Masses 1, 2, 2 and 4 with charges 3, 1, 1 and 3 in a 2D trap, at coupling 0.2

In the 2D continuum (ħ = 1), with no exchange symmetry imposed,
H = p₁²/2 + p₂²/4 + p₃²/4 + p₄²/8 + 3r₁²/2 + r₂²/2 + r₃²/2 + 3r₄²/2 + 0.6/r₁₂ + 0.6/r₁₃ + 1.8/r₁₄ + 0.2/r₂₃ + 0.6/r₂₄ + 0.6/r₃₄.
Bound the lowest energy E.

Final and intermediate bounds are rounded outwards (lower ones down, upper ones up), with their coefficients rounded in the safe direction. Gaps come from the printed bounds.

1. No repulsion. Dropping the positive repulsion leaves independent oscillators, so E ≥ (√3 + √2/2 + √2/2 + √3/2) ≥ 4.012.

2. Tangents. By convexity in r², g/r ≥ 3g/(2d) − gr²/(2d³):
d = 1.4: 0.6/r₁₂ ≥ 0.6428 − 0.219r₁₂²/2
d = 1.4: 0.6/r₁₃ ≥ 0.6428 − 0.219r₁₃²/2
d = 1.3: 1.8/r₁₄ ≥ 2.0769 − 0.820r₁₄²/2
d = 1.5: 0.2/r₂₃ ≥ 0.2 − 0.060r₂₃²/2
d = 1.3: 0.6/r₂₄ ≥ 0.6923 − 0.274r₂₄²/2
d = 1.3: 0.6/r₃₄ ≥ 0.6923 − 0.274r₃₄²/2
The potential is then at least 4.9471 + Σ Kᵢⱼrᵢ·rⱼ/2, with K = [1.742, 0.219, 0.219, 0.82; 0.219, 0.447, 0.06, 0.274; 0.219, 0.06, 0.447, 0.274; 0.82, 0.274, 0.274, 1.632].

3. A sum of squares. For symmetric B and the mass matrix M, Σ ‖(∇ⱼ + (Br)ⱼ)ψ‖²/(2mⱼ) ≥ 0 says that the kinetic energy plus r·BM⁻¹Br/2 is at least Σ Bᵢᵢ/mᵢ. B = [1.29, 0.11, 0.11, 0.42; 0.11, 0.91, 0.04, 0.21; 0.11, 0.04, 0.91, 0.21; 0.42, 0.21, 0.21, 2.36] leaves
K − BM⁻¹B = [0.0217, 0.0028, 0.0028, 0.0073; 0.0028, 0.009025, 0.000475, 0.00415; 0.0028, 0.000475, 0.009025, 0.00415; 0.0073, 0.00415, 0.00415, 0.0191],
which is diagonally dominant, hence nonnegative. Dropping it, E ≥ 4.9471 + (1.29 + 0.91/2 + 0.91/2 + 2.36/4) ≥ 7.737.

4. A Gaussian trial state. In exp(−r·Cr/20), ⟨pᵢ²⟩ = Cᵢᵢ/10, and each Cartesian component has the covariance 5C⁻¹. A component of rᵢⱼ has the variance σ² = 5(C⁻¹ᵢᵢ + C⁻¹ⱼⱼ − 2C⁻¹ᵢⱼ), and ⟨1/rᵢⱼ⟩ = √(π/2)/σ. Take C = [12, 1, 1, 6; 1, 8, 1, 3; 1, 1, 8, 3; 6, 3, 3, 20], whose leading minors are 12, 95, 742, 11564, with C⁻¹ = [1134, −14, −14, −336; −14, 1540, −112, −210; −14, −112, 1540, −210; −336, −210, −210, 742]/11564.
Kinetic energy: 0.05(12 + 8/2 + 8/2 + 20/4) = 1.25
Trap: 5(3·1134 + 1540 + 1540 + 3·742)/11564 ≤ 3.7652
Repulsion: √(1156.4π)·(0.6/√2702 + 0.6/√2702 + 1.8/√2548 + 0.2/√3304 + 0.6/√2702 + 0.6/√2702) ≤ 5.1420
So E ≤ 1.25 + 3.7652 + 5.1420 ≤ 10.158.

Result: 7.737 ≤ E ≤ 10.158. The gap is 39.4% of the trial energy's rise above step 1, 6.146.

Second case. With no exchange symmetry imposed,
H = p₁²/2 + p₂²/4 + p₃²/4 + p₄²/8 + 3r₁²/2 + r₂²/2 + r₃²/2 + 3r₄²/2 + 1.5/r₁₂ + 1.5/r₁₃ + 4.5/r₁₄ + 0.5/r₂₃ + 1.5/r₂₄ + 1.5/r₃₄.

1. No repulsion. Dropping the positive repulsion leaves independent oscillators, so E ≥ (√3 + √2/2 + √2/2 + √3/2) ≥ 4.01.

2. Tangents. By convexity in r², g/r ≥ 3g/(2d) − gr²/(2d³):
d = 1.7: 1.5/r₁₂ ≥ 1.323 − 0.306r₁₂²/2
d = 1.7: 1.5/r₁₃ ≥ 1.323 − 0.306r₁₃²/2
d = 1.6: 4.5/r₁₄ ≥ 4.218 − 1.099r₁₄²/2
d = 2: 0.5/r₂₃ ≥ 0.375 − 0.063r₂₃²/2
d = 1.6: 1.5/r₂₄ ≥ 1.406 − 0.367r₂₄²/2
d = 1.6: 1.5/r₃₄ ≥ 1.406 − 0.367r₃₄²/2
The potential is then at least 10.051 + Σ Kᵢⱼrᵢ·rⱼ/2, with K = [1.289, 0.306, 0.306, 1.099; 0.306, 0.264, 0.063, 0.367; 0.306, 0.063, 0.264, 0.367; 1.099, 0.367, 0.367, 1.167].

3. A sum of squares. B = [1.05, 0.18, 0.18, 0.74; 0.18, 0.61, 0, 0.36; 0.18, 0, 0.61, 0.36; 0.74, 0.36, 0.36, 1.38] leaves
K − BM⁻¹B = [0.0172, −0.0045, −0.0045, 0.0019; −0.0045, 0.01315, −0.0018, −0.0002; −0.0045, −0.0018, 0.01315, −0.0002; 0.0019, −0.0002, −0.0002, 0.0137],
which is diagonally dominant, hence nonnegative. Dropping it, E ≥ 10.051 + (1.05 + 0.61/2 + 0.61/2 + 1.38/4) ≥ 12.05.

4. A Gaussian trial state. Take C = [10, 2, 2, 7; 2, 5, 1, 3; 2, 1, 5, 3; 7, 3, 3, 15], whose leading minors are 10, 46, 208, 1896, with C⁻¹ = [288, −36, −36, −120; −36, 439, −35, −64; −36, −35, 439, −64; −120, −64, −64, 208]/1896.
Kinetic energy: 0.05(10 + 5/2 + 5/2 + 15/4) ≤ 0.938
Trap: 5(3·288 + 439 + 439 + 3·208)/1896 ≤ 6.240
Repulsion: √(189.6π)·(1.5/√799 + 1.5/√799 + 4.5/√736 + 0.5/√948 + 1.5/√775 + 1.5/√775) ≤ 9.665
So E ≤ 0.938 + 6.240 + 9.665 ≤ 16.85.

Result: 12.05 ≤ E ≤ 16.85. The gap is 37.4% of the trial energy's rise above step 1, 12.84.